Cutting planes from counting electrons and coupling spins: 8 electrons in 7 orbitals of triplet oxyallyl with its O–C2 bond stretched to 3.00 Å

Triplet oxyallyl (C₃H₄O, SMILES O=C([CH2])[CH2], with its heavy atoms numbered from the left), with its O–C2 bond stretched from 1.25 to 3.00 Å. It lies in the yz plane. Bond lengths in Å: C2–C3, C2–C4 1.43. We keep 8 electrons in 7 localized ROHF/6-31G* orbitals of the triplet, and freeze the other 22. Filled in the mean field: 1 = πx(C3–C2–C4), 2 = py(O), 3 = σ(O–C2). Half filled: 4 = px(C3) − px(C4), 5 = px(O). Empty: 6 = σ*(O–C2), 7 = πx*(C3–C2–C4).

H = Σ h_pq E_pq + ½ Σ (pq|rs)(E_pq E_rs − δ_qr E_ps), where E_pq = a_p†a_q + b_p†b_q, and a and b annihilate up and down electrons. Our bounds are for this finite model, defined by these rounded integrals, with h_pq = h_qp, (pq|rs) = (qp|rs) = (rs|pq) and all others zero. All energies are in millihartree.
h11 = −2079, h22 = −3378, h33 = −2998, h44 = −1697, h55 = −3416, h66 = −2488, h77 = −1740, h15 = −12, h17 = 216, h36 = −460, h57 = −17
(11|11) = 409, (11|22) = 152, (11|33) = 228, (11|44) = 345, (11|55) = 152, (11|66) = 360, (11|77) = 414, (22|22) = 782, (22|33) = 525, (22|44) = 133, (22|55) = 716, (22|66) = 335, (22|77) = 152, (33|33) = 487, (33|44) = 182, (33|55) = 532, (33|66) = 393, (33|77) = 233, (44|44) = 378, (44|55) = 132, (44|66) = 261, (44|77) = 360, (55|55) = 809, (55|66) = 339, (55|77) = 152, (66|66) = 498, (66|77) = 375, (77|77) = 440
(13|13) = 5, (14|14) = 93, (16|16) = 12, (17|17) = 99, (23|23) = 25, (25|25) = 40, (26|26) = 11, (34|34) = 1, (35|35) = 26, (36|36) = 173, (37|37) = 7, (46|46) = 1, (47|47) = 101, (56|56) = 11, (67|67) = 16
(11|15) = −2, (11|17) = −58, (11|36) = −104, (11|57) = −1, (22|15) = 4, (22|17) = −20, (22|36) = 212, (22|57) = 6, (33|15) = 2, (33|17) = −47, (33|36) = 107, (33|57) = 4, (44|15) = −2, (44|17) = 37, (44|36) = −62, (44|57) = −2, (55|15) = 4, (55|17) = −20, (55|36) = 217, (55|57) = 7, (66|17) = −103, (66|36) = −65, (66|57) = 1, (77|15) = −2, (77|17) = −56, (77|36) = −112, (77|57) = −1
(13|16) = −7, (13|35) = 1, (13|37) = −5, (13|67) = 8, (14|23) = −1, (14|45) = −2, (14|47) = 92, (15|36) = 2, (16|37) = 7, (16|67) = −12, (17|36) = 44, (17|57) = −1, (23|26) = 17, (23|47) = −1, (35|56) = 17, (35|67) = 1, (36|57) = 3, (37|67) = −9, (45|47) = −2

How far can a lower bound on the energy E of the lowest triplet be raised by linear inequalities that can be derived by hand, with no new matrix conditions? The variational 2-RDM (two-electron reduced density matrix) lower bound, or bootstrap, is a semidefinite program. Its unknowns are the one- and two-body moments (expectation values), and it minimizes ⟨H⟩ under conditions that the true state meets. The moments that it finds, the minimizer, need not be those of any state. They can be taken real, and averaged over spin rotations and the changes of orbitals' signs that leave H unchanged. For an open shell, averaging over rotations makes the program smaller but the bound weaker. We start with the sum rules ⟨N⟩ = 8, ⟨E_pq N⟩ = 8⟨E_pq⟩ and ⟨S²⟩ = 2, and with ⟨O†O⟩ ≥ 0 for every O that removes two electrons (the P condition), adds two (Q) or moves one (G). At each step we try several further conditions, and keep the cheapest that gains at least two thirds as much as the best.

For orbital 1, say, α1 = a1†a1, β1 = b1†b1, α1′ = 1 − α1, n1 = E11, m1 = 2 − n1, q1 = n1 − 1, S1 is its spin, and z1, s1 and d1 project on zero, single and double occupation. A configuration lists the number of electrons in each orbital. The upper bound comes from a truncated configuration-interaction (CI) trial state, here CI in the configurations 2121200, 2101220, 2111210, 1121201, 0121202, 1111211, 1101221 and 0101222, at −12808.020. Its main configurations, with their weights rounded down, are 2121200 75.0%, 2101220 8.7%, 2111210 7.2%, 1121201 5.0%, 0121202 1.7%, 1111211 1.1%. We build several such states with the help of full CI, which is affordable here, and pick one with a small error. Full CI also guides the search, by showing how much is left to gain. Numbers are computed in floating point unless they are called proved. Proved bounds are rounded outwards. Unproved energies and gains can be off by 1 in their last digit, as we round them so that they add up. Working uses the printed numbers, an expectation value given without working uses the unrounded moments, and a 0 may be a small number rounded.

Step 1. P, Q and G give −12833.816, which leaves a gap of 25.796. We show a few of the moments, rounded, in units of 10⁻³. We mostly pick ones that differ a lot from the trial state's, or that a test below depends on.
moment | meaning | trial state | minimizer
q2 | excess electrons in py(O) | 0 | 125
s2 | py(O) singly occupied | 1000 | 874
z1 | πx(C3–C2–C4) empty | 19 | 50
m1n7 | holes in πx(C3–C2–C4) times electrons in πx*(C3–C2–C4) | 146 | 213
S1·S3 | spin correlation of πx(C3–C2–C4) and σ(O–C2) | −5 | −16
S3·S4 | spin correlation of σ(O–C2) and orbital 4 | 20 | 44
E63² | a pair from σ(O–C2) to σ*(O–C2) | −561 | −650
Against the trial state, the minimizer changes the terms of H that move no electrons by +14.79. Among the others, it saves most on moving a pair from σ(O–C2) to σ*(O–C2) (−15.40), then an electron from πx(C3–C2–C4) to πx*(C3–C2–C4) (−11.53), then a pair from πx(C3–C2–C4) to πx*(C3–C2–C4) (−6.41).

To find the numbered tests, we scan thousands of simple inequalities at the minimizer, and pick a few that it breaks, favouring short ones with a large estimated gain. For contrast, we sometimes add one that it meets.

(1) The spin of πx(C3–C2–C4) can't pair fully with σ(O–C2) and orbital 4 at once. They have spin j ≤ 1, and its product with a spin ½ is at least −(j + 1)/2. So S1·(S3 + S4) ≥ −s1.
⟨s1 + S1·S3 + S1·S4⟩ = 33 + (−16) + (−46) = −29, which is impossible. The trial state gives 22.1. Mixing in 29/51.1 ≈ 57% of the trial state would repair it, so alone it can close at most that much of the gap.

(2) X = α4 + α7 − α1′ takes integer values, so X(X − 1) ≥ 0.
⟨½X(X − 1)⟩ = ⟨α1′ − α1′α4 − α1′α7 + α4α7⟩ = 66 − 52 − 54 + 21 = −19, which is impossible. The trial state gives 1.3.

(3) The spin of orbital 4 can couple to σ(O–C2) only while that holds one electron, and S3·S4 is −¾ in a singlet and ¼ in a triplet. So S3·S4 ≤ ¼ s3.
⟨¼ s3 − S3·S4⟩ = ¼(49) − 44 ≈ −32, which is impossible. The trial state gives 1.4.

A condition's cost is its number of Lagrange multipliers: one for an equation or inequality, and r(r + 1)/2 for each spin block with r rows, which makes 3724 for P, Q and G. Its gain is the rise in the bound when we add it and solve again.
condition | cost | gain
(1) alone | 1 | 0.322
(2) alone | 1 | 1.983
(3) alone | 1 | 0.457
(2) for every choice of orbitals | 35 | 2.039
(3) for every choice of orbitals | 42 | 0.784
(1) for every choice of orbitals | 105 | 0.655
We keep (2) alone, and the gap falls to 23.813.

Step 2.
moment | meaning | trial state | minimizer
q2 | excess electrons in py(O) | 0 | 153
s2 | py(O) singly occupied | 1000 | 847
m1n7 | holes in πx(C3–C2–C4) times electrons in πx*(C3–C2–C4) | 146 | 205
m3q4 | holes in σ(O–C2) times excess electrons in orbital 4 | 0 | −77
E63² | a pair from σ(O–C2) to σ*(O–C2) | −561 | −651

(4) X = m1 − n7, or 2 less the electrons in πx(C3–C2–C4) and πx*(C3–C2–C4), takes integer values, so X² ≥ X.
⟨X⟩ = ⟨m1 − n7⟩ = 151 − 107 = 44
⟨X²⟩ = ⟨m1 + n7 + 2 z1 + 2 d7 − 2 m1n7⟩ = 151 + 107 + 2(40) + 2(40) − 2(205) = 8
⟨½X(X − 1)⟩ = ½(8) − ½(44) = −18, which is impossible. The trial state gives 0.

(5) X = α3′ + α4 + β4 − 1 takes integer values, so X(X − 1) ≥ 0.
⟨½X(X − 1)⟩ = ⟨1 − α3′ − α4 − β4 + α3′α4 + α3′β4 + α4β4⟩ = 1000 − 160 − 497 − 497 + 44 + 78 + 4 = −28, which is impossible. The trial state gives 0.

(6) An orbital that is empty or doubly occupied acts as a spin ½ (Anderson's pseudospin), which adding a pair flips. W = ¼[(n3 − 1)(n4 − 1) + (E34² + E43²)] is a product of the pseudospins of σ(O–C2) and orbital 4. It is ¼ or −¾ if neither is singly occupied, and otherwise 0. So W ≤ ¼(1 − s4).
⟨¼(1 − s4) − W⟩ = ⟨¼ − ¼ q4 − ¼ s4 + ¼ m3q4 − ½ E43²⟩ = 250 − ¼(−6) − ¼(986) + ¼(−77) − ½(12) = −20.25, which is impossible. The trial state gives 0.

condition | cost | gain
(4) alone | 1 | 0.605
(5) alone | 1 | 0.369
(6) alone | 1 | 0.242
(4), (5) and (6) | 3 | 0.656
(4) for every choice of orbitals | 21 | 0.605
(5) for every choice of orbitals | 42 | 0.369
(6) for every choice of orbitals | 42 | 0.242
(3) for every choice of orbitals | 42 | 0.394
(1) for every choice of orbitals | 105 | 0.032
We keep (4) alone, and the gap falls to 23.208.

Step 3.
moment | meaning | trial state | minimizer
d6 | σ*(O–C2) doubly occupied | 97 | 138
s2 | py(O) singly occupied | 1000 | 844
q2m5 | excess electrons in py(O) times holes in px(O) | 0 | 119
E41² | a pair from πx(C3–C2–C4) to orbital 4 | 0 | −20
E63² | a pair from σ(O–C2) to σ*(O–C2) | −561 | −649

(7) X = α2 + β2 − α3′ − α5′ − β5′ takes integer values, so X(X − 1) ≥ 0.
⟨½X(X − 1)⟩ = ⟨α3′ + α5′ + β5′ + α2β2 − α2α3′ − β2α3′ − α2α5′ − β2α5′ − α2β5′ − β2β5′ + α3′α5′ + α3′β5′ + α5′β5′⟩ = 160 + 60 + 60 + 155 − 126 − 123 − 59 − 60 − 60 − 59 + 12 + 9 + 0 = −31, which is impossible. The trial state gives 0.

(8) W = ¼[(n1 − 1)(n4 − 1) − (E14² + E41²)] is a product of the pseudospins of πx(C3–C2–C4) and orbital 4. It is ¼ or −¾ if neither is singly occupied, and otherwise 0. So W ≤ ¼(1 − s4).
⟨¼(1 − s4) − W⟩ = ⟨¼ − ¼ q4 − ¼ s4 + ¼ m1q4 + ½ E41²⟩ = 250 − ¼(−8) − ¼(988) + ¼(3) + ½(−20) = −4.25, which is impossible. The trial state gives 0.

(9) W = S2·S6 − S1·S6 vanishes unless σ*(O–C2) has an unpaired electron. If only orbital 2 has one too, W ≥ −¾, and if only 1 has, W ≥ −¼. If both have, W is 0 in the quartet and ±½√3 in the doublets. So, rounding down, W ≥ −⅞ s6.
⟨⅞ s6 + S2·S6 − S1·S6⟩ = ⅞(45) + (−58) − 11 ≈ −29.6, which is impossible. The trial state gives 17.2. So alone it can close at most 29.6/46.8 ≈ 63% of the gap.

condition | cost | gain
(7) alone | 1 | 0.786
(8) alone | 1 | 0.126
(9) alone | 1 | 0.118
(5) alone | 1 | 0.030
(7), (8) and (9) | 3 | 1.117
(8) for every choice of orbitals | 42 | 0.421
(3) for every choice of orbitals | 42 | 0.377
(7) for every choice of orbitals | 105 | 0.786
(9) for every choice of orbitals | 210 | 0.235
We keep (7) alone, and the gap falls to 22.422.

Step 4.
moment | meaning | trial state | minimizer
d6 | σ*(O–C2) doubly occupied | 97 | 131
s2 | py(O) singly occupied | 1000 | 792
S1·S6 | spin correlation of πx(C3–C2–C4) and σ*(O–C2) | 2 | 22
S3·S4 | spin correlation of σ(O–C2) and orbital 4 | 20 | 64
E63 | an electron from σ(O–C2) to σ*(O–C2) | −155 | −120
Against the trial state, the minimizer changes the terms of H that move no electrons by +19.38. Among the others, it saves most on moving an electron from σ(O–C2) to σ*(O–C2) (−15.39), then a pair from σ(O–C2) to σ*(O–C2) (−9.19), then a pair from πx(C3–C2–C4) to πx*(C3–C2–C4) (−8.17).

(10) The spin of σ*(O–C2) can't pair fully with py(O) and σ(O–C2) at once. They have spin j ≤ 1. So S6·(S2 + S3) ≥ −s6.
⟨s6 + S2·S6 + S3·S6⟩ = 62 + (−62) + (−33) = −33, which is impossible. The trial state gives 12.2. So alone it can close at most 33/45.2 ≈ 73% of the gap.

(11) W = 3 S3·S6 − 5 S3·S4 vanishes unless σ(O–C2) has an unpaired electron. If only orbital 6 has one too, W ≥ −9/4, and if only 4 has, W ≥ −5/4. If both have, W is −½ in the quartet and −3 or 4 in the doublets. So W ≥ −3 s3.
⟨3 s3 + 3 S3·S6 − 5 S3·S4⟩ = 3(82) + 3(−33) − 5(64) = −173, which is impossible. The trial state gives 101. So alone it can close at most 173/274 ≈ 63% of the gap.

(12) The spin of σ*(O–C2) can couple to πx(C3–C2–C4) only while that holds one electron. So S1·S6 ≤ ¼ s1.
⟨¼ s1 − S1·S6⟩ = ¼(51) − 22 = −9.25, which is impossible. The trial state gives 15.2. So alone it can close at most 9.25/24.45 ≈ 38% of the gap.

condition | cost | gain
(10) alone | 1 | 0.111
(11) alone | 1 | 0.161
(12) alone | 1 | 0.124
(10), (11) and (12) | 3 | 0.388
(12) for every choice of orbitals | 42 | 0.454
(8) for every choice of orbitals | 42 | 0.413
(3) for every choice of orbitals | 42 | 0.454
(10) for every choice of orbitals | 105 | 0.111
(11) for every choice of orbitals | 210 | 0.329
We keep (10), (11) and (12), and the gap falls to 22.034.

Step 5.
moment | meaning | trial state | minimizer
q2 | excess electrons in py(O) | 0 | 289
s2 | py(O) singly occupied | 1000 | 710
m3n6 | holes in σ(O–C2) times electrons in σ*(O–C2) | 471 | 574
E63 | an electron from σ(O–C2) to σ*(O–C2) | −155 | −114
E74² | a pair from orbital 4 to πx*(C3–C2–C4) | 0 | −7

(13) Let T = S2 + S6 + S7, the spin of py(O), σ*(O–C2) and πx*(C3–C2–C4), and X = s2 − s6 − s7. If just 2 is singly occupied, X = 1 and a spin is left over, so T² ≥ ¾. Otherwise X ≤ 0. So T² ≥ ¾X.
⟨T² − ¾X⟩ = ⟨(3/2) s6 + (3/2) s7 + 2 S2·S6 + 2 S2·S7 + 2 S6·S7⟩ = (3/2)(68) + (3/2)(25) + 2(−37) + 2(9) + 2(−13) = 57.5, so it holds. The trial state gives 140.

(14) W = ¼[(n4 − 1)(n7 − 1) − (E47² + E74²)] is a product of the pseudospins of orbital 4 and πx*(C3–C2–C4). It is ¼ or −¾ if neither is singly occupied, and otherwise 0. So W ≤ ¼(1 − s4).
⟨¼(1 − s4) − W⟩ = ⟨¼ + ¼ q4 − ¼ s4 − ¼ q4n7 + ½ E74²⟩ = 250 + ¼(−10) − ¼(984) − ¼(2) + ½(−7) = −2.5, which is impossible. The trial state gives 0.

(15) X = α3′ + β3′ − α6 takes integer values, so X(X − 1) ≥ 0.
⟨½X(X − 1)⟩ = ⟨α6 + α3′β3′ − α3′α6 − β3′α6⟩ = 162 + 117 − 154 − 133 = −8, which is impossible. The trial state gives 0.

A triangle inequality says that the probabilities of an occupation pattern on three spin orbitals and of its opposite have a nonnegative sum.
condition | cost | gain
(14) alone | 1 | 0.057
(15) alone | 1 | 0.141
(14) for every choice of orbitals | 42 | 0.412
(15) for every choice of orbitals | 42 | 0.158
(3) for every choice of orbitals | 42 | 0.137
(8) for every choice of orbitals | 42 | 0.412
(13) for every choice of orbitals | 105 | 0.000
all triangle inequalities | 728 | 0.411
We keep (14) for every choice of orbitals, and the gap falls to 21.622.

Erdahl's T1 condition is ⟨O†O + OO†⟩ ≥ 0 for any sum O of products of three annihilators. The three-body terms cancel. T2 is like T1, but for products of a creator followed by two annihilators. T2′ extends T2 by letting each of its two squares add its own single annihilators, on any of the same orbitals, to O.
These five additions cost 48, and close 16% of the gap. Leaving out each addition in turn would lose 2.481, 0.741, 0.852, 0.387 and 0.412. For comparison, P, Q and G would leave 15.436 with all of T1 at a cost of 6958, or 5.737 with all of T2′ at a cost of 74781. On top of all of T2′, our inequalities would add next to nothing.

For the member of the multiplet with Sz = S, which S₊ annihilates, instead of the average over rotations, P, Q and G alone would cost 10675 and leave an energy gap of 13.001.

For the conditions that we kept, the Lagrange multipliers write H as a constant plus terms with nonnegative expectation values (a sum-of-squares certificate, too long to print). Rounding them and the trial state, checking in exact arithmetic and rounding the result outwards proves −12829.643 ≤ E ≤ −12808.020.
Evaluating the certificate in the trial state shows where the remaining gap is, rounded so as to add up: 2.453 in P, 2.997 in Q, 15.475 in G, 0.202 in (2) and 0.495 in (10), (11) and (12). The other conditions have under 0.001 each. Full CI gives −12809.802, so 1.782 of the gap is the trial state's own error.